Extinction rate of a population with threshold infection, drift and gap filling

Each site of an infinite chain is empty (0) or holds a particle (1). Strings of adjacent sites change as follows:
1 → 0 at rate 1
100 → 110, 001 → 011 and 101 → 111 at rate 0.5 each
01 → 10 at rate 0.25
101 → 111 at rate 2
Bound the gap α above the empty state: the supremum of the rates at which the mean particle number decays exponentially from every finite start.

Bounds are rounded outwards (lower ones down, upper ones up). The percentage width comes from the printed bounds.

Let [w] count the occurrences of a pattern w, with * for any site, and let a prime denote the expected rate of change. Empty sites can be eliminated, as in [10] = [1] − [11]. Then
[1]′ = −[11] + 1.5[1*1] − 1.5[111]
[11]′ = [1] − 3.25[11] + 4.25[1*1] − 4[111]
[1*1]′ = 1.25[11] − 2.5[1*1] − [111] + 1.25[1**1] + 0.75[1*11] + 1.25[11*1] − 3[1111]

Lower bounds. These equations need not close. It is enough to find a combination F, at least a multiple of the particle number, with F′ ≤ −γF in every finite configuration; then α ≥ γ.
- F = [1] has F′ = −[11] + 1.5[1*1] − 1.5[111]. On the configurations 1, 11, 101, 111, 1001, 1011, 1101, 1111, −F′/F is 0, 0.50, −0.75, 0.67, 0, −0.17, −0.17, 0.75. In general −F′ + 1.5F = 2.5[11] + 1.5[001] ≥ 0, which does not show decay.
- F = 20[1] − 7[11] = 13[1] + 7[01] has F′ = −7[1] + 2.75[11] + 0.25[1*1] − 2[111]. On the configurations 1, 11, 101, 111, 1001, 1011, 1101, 1111, −F′/F is 0.35, 0.34, 0.34, 0.38, 0.35, 0.34, 0.34, 0.39. In general −F′ − 0.33F = 0.055[1] + 0.25[001] + 0.095[010] + 1.655[111] ≥ 0, so α ≥ 0.33.
- F = 50[1] − 18[11] − [1*1] = 31[1] + 18[01] + [001] + [011] has F′ = −18[1] + 7.25[11] + [1*1] − 2[111] − 1.25[1**1] − 0.75[1*11] − 1.25[11*1] + 3[1111]. On the configurations 1, 11, 101, 111, 1001, 1011, 1101, 1111, −F′/F is 0.36, 0.35, 0.35, 0.36, 0.37, 0.36, 0.37, 0.36. In general −F′ − 0.34F = 0.34[1] + 0.19[11] + 0.68[111] + 0.66[0010] + 1.25[1001] + 1.34[1011] + 2.5[1101] + 0.25[1111] ≥ 0, so α ≥ 0.34.

Upper bounds. Ending the process once its particles span more than 3 sites only speeds the decay. The shapes 1, 11, 101, 111 then have the generator G = [[−2,1,0,0], [2,−3.25,0.25,1], [2,0.25,−6,2.5], [0,2,1,−4.25]]. The vector f = (41, 52, 37, 40) has −Gf = (30, 37.75, 27, 29) ≤ 0.732f, so α ≤ 0.732. Widths 2, 4, 6, 9, 12 with f optimized give 1.08, 0.565, 0.430, 0.376, 0.3637 (the last in 4 s).

An F with F′ ≥ −γF likewise gives α ≤ γ. Linear programs over the patterns up to each length, verified in integers, give:
length | α ≥ | α ≤ | seconds
1 | fails (≈ −1.5) | 1.00 | 0.2
2 | 0.339 | 0.423 | 0.2
3 | 0.3560 | 0.390 | 0.2
4 | 0.3591 | 0.377 | 0.2
5 | 0.3599 | 0.3692 | 0.3
6 | 0.3602 | 0.3654 | 0.7
8 | 0.3603 | 0.3621 | 12

So 0.3603 ≤ α ≤ 0.3621, a width of 0.50% of the upper bound. Of the lengths tried, 2 is the first to prove exponential extinction.